A moment hierarchy for spins 3/2 on a polyhedron of 16 triangles and 6 quadrilaterals

All 16 sites have spin s = 3/2. H = Σ J Sᵢ·Sⱼ over 36 bonds:
J = 1 on the path 1–2–…–16, 1–9, 1–12, 2–4, 2–12, 2–13, 3–8, 3–9, 4–6, 4–13, 5–8, 6–13, 6–14, 7–10, 7–14, 8–10, 9–11, 10–15, 11–16, 12–16, 13–16, 14–16
It has 4.3×10⁹ states and 6 site symmetries. Enclose its ground-state energy E₀.

Bounds are rounded outwards (lower ones down, upper ones up). Gaps and percentages come from the printed bounds.

Luttinger–Tisza. As a matrix, J + diag(μ) ⪰ 0 for μ = 2.4 on {1,5,15}, 2 on {2,4,6,12,14,16}, 2.88 on {3,7,11}, 2.25 on {8,9,10} and 4.11 on {13}. Then H + ½Σ μSᵢ² is a sum of squares, and E₀ ≥ −½Σ μ s(s+1) = −½(3×2.4×3.75 + 6×2×3.75 + 3×2.88×3.75 + 3×2.25×3.75 + 4.11×3.75) ≥ −72.563. With s² instead, unentangled states have ⟨H⟩ ≥ −43.538.

Or split H into solvable pieces and their symmetry images, and add up the minima. S(A) sums the spins on the sites A:
  S₁·S(2,9,12) ≥ −(3/2)×(9/2 + 1) = −8.25; likewise S₅·S(4,6,8) and S₁₅·S(10,14,16)
  0.5 S(2,3,4)² ≥ 0.5×(1/2)×(3/2) = 0.375; likewise S(6,7,14)² and S(11,12,16)²
  0.5 S(2,12,13)² ≥ 0.5×(1/2)×(3/2) = 0.375; likewise S(4,6,13)² and S(13,14,16)²
  0.5 S(3,8,9)² ≥ 0.5×(1/2)×(3/2) = 0.375; likewise S(7,8,10)² and S(9,10,11)²
Subtract the squares' s(s+1) terms, 13.5×3.75 = 50.625. So E₀ ≥ −3×8.25 + 3×0.375 + 3×0.375 + 3×0.375 − 50.625 = −72. Luttinger–Tisza's optimum would make S₁·S(2,9,12) ≈ −9.01, below its minimum.

From above, couple spins of sizes a and b to c (a ⊗ b → c), step by step. In a coupled state Sᵢ acts as gᵢS(A) (projection theorem), with g = 1 at first. Joining A to B adds the energy K times the product S(A)·S(B), where K = Σ J gᵢgⱼ over the bonds between them:
  Align S(1,3,11) to 9/2: g = 1/3.
  Align S(2,6,16) to 9/2: g = 1/3.
  Align S(4,12,14) to 9/2: g = 1/3.
  Align S(7,15) to 3: g = 1/2.
  S(7,15) with S₁₀, 3 ⊗ 3/2 → 3/2: product (3.75 − 12 − 3.75)/2 = −6, K = 2×1×(1/2) = 1, energy −6; g scales by (12 − 6)/3.75 = 8/5 and −3/5.
  S(1,3,11) with S₉, 9/2 ⊗ 3/2 → 3: product (12 − 24.75 − 3.75)/2 = −8.25, K = 3×1×(1/3) = 1, energy −8.25; g scales by (24.75 − 8.25)/12 = 11/8 and −3/8.
  S₅ with S(7,10,15), 3/2 ⊗ 3/2 → 3: product (12 − 3.75 − 3.75)/2 = 2.25, K = 0, energy 0; g scales by 1/2 and 1/2.
  S(1,3,9,11) with S(5,7,10,15), 3 ⊗ 3 → 6: product (42 − 12 − 12)/2 = 9, K = 1×(−3/8)×(−3/10) + 1×(−3/10)×(11/24) = −0.025, energy −0.225; g scales by 1/2 and 1/2.
  S(1,3,5,7,9,10,11,15) with S₈, 6 ⊗ 3/2 → 9/2: product (24.75 − 42 − 3.75)/2 = −10.5, K = 1×(11/48) + 1×(1/4) + 1×(1/5) + 1×(−3/16) + 1×(−3/20) = 41/120, energy −3.5875; g scales by (42 − 10.5)/24.75 = 14/11 and −3/11.
  S(1,3,5,7…11,15) with S₁₃, 9/2 ⊗ 3/2 → 6: product (42 − 24.75 − 3.75)/2 = 6.75, K = 0, energy 0; g scales by (24.75 + 6.75)/42 = 3/4 and 1/4.
  S(2,6,16) with S(4,12,14), 9/2 ⊗ 9/2 → 6: product (42 − 24.75 − 24.75)/2 = −3.75, K = 6×1×(1/3)×(1/3) = 2/3, energy −2.5; g scales by 1/2 and 1/2.
  S(1,3,5,7…11,13,15) with S(2,4,6,12,14,16), 6 ⊗ 6 → 0: product (0 − 42 − 42)/2 = −42, K = 6×1×(1/6)×(7/32) + 2×1×(1/6)×(21/88) + 4×1×(1/6)×(21/110) + 6×1×(1/6)×(1/4) = 1189/1760, energy −24969/880.
So E₀ ≤ −6 − 8.25 − 0.225 − 3.5875 − 2.5 − 24969/880 = −5383/110, with S = 0.

Matrix-product states of spin 0 keeping 10, 30, 100 and 300 multiplets (23 s) certify E₀ ≤ −51.495, −53.025, −53.667 and −53.798. From below, minimize ⟨H⟩ over moments that obey ⟨O†O⟩ ≥ 0 for O in a growing span of operators, and two commutator conditions that any ground state meets. Quadratics are Sᵢ·Sⱼ, Sᵢ×Sⱼ and the symmetric traceless tensors SᵢᵃSⱼᵇ (also with i = j). Gaps are relative to the best trial energy, −53.798:
  the identity and the 16 spins, which is Luttinger–Tisza with the best μ (26 moments, <0.1 s): E₀ ≥ −72.538, gap 35%
  + quadratics on the 36 bonds (416 moments, 0.1 s): E₀ ≥ −56.985, gap 5.9%
  + quadratics on 93 pairs within distance 2 (1252 moments, 2 s): E₀ ≥ −56.247, gap 4.6%
  + quadratics on all 120 pairs (1302 moments, 3 s): E₀ ≥ −56.122, gap 4.3%
  + ⟨[H, Sᵢ·Sⱼ×Sₖ]⟩ = 0 (1302 moments, 3 s): E₀ ≥ −56.039, gap 4.2%
  + ⟨[O†, [H, O]]⟩ ≥ 0 (1302 moments, 12 s): E₀ ≥ −55.716, gap 3.6%
So −3.4823 ≤ E₀/16 ≤ −3.3623. Entanglement gains at least −43.538 + 53.798 = 10.26, and the enclosure's width, 1.918, is 19% of that.

The quadratics gain 16.416 in reaching −56.122. That bound falls to −57.945 (11% of the gain lost) without Sᵢ·Sⱼ, falls to −67.398 (69% of the gain lost) without Sᵢ×Sⱼ and falls to −56.160 (under 1% of the gain lost) without the tensors.

Uncertified mean ⟨Sᵢ·Sⱼ⟩ in the last relaxation (trial state in brackets), for 42 of the 120 pairs:
  distance 1: −2.02 (−2.10) on 6 pairs like 1–2, −2.80 (−2.66) on 3 pairs like 1–9, −1.99 (−2.03) on 6 pairs like 2–3, −0.25 (0.11) on 3 pairs like 2–4, −0.11 (0.24) on 3 pairs like 2–12, −1.68 (−1.78) on 6 pairs like 2–13, −1.92 (−1.88) on 6 pairs like 3–8
  distance 2: 1.67 (1.79) on 6 pairs like 1–3
  distance 3: 0.49 (0.92) on 3 pairs like 1–5
The pieces' gap of 34% arises as the trial state's unrounded correlations give S₁·S(2,9,12) ≈ −6.9 against −8.25, 0.5 S(2,3,4)² ≈ 1.7 against 0.375, 0.5 S(2,12,13)² ≈ 2.3 against 0.375 and 0.5 S(3,8,9)² ≈ 1.8 against 0.375.

With ⟨H⟩ at most the trial energy, quadratics and commutators certify that in any ground state ⟨Sᵢ·Sⱼ⟩, averaged over the 3 pairs like 2–12, is in [−1.79, 1.89], which leaves its sign open. Likewise S(S+1) ≤ 10.2, so the total spin is at most 2.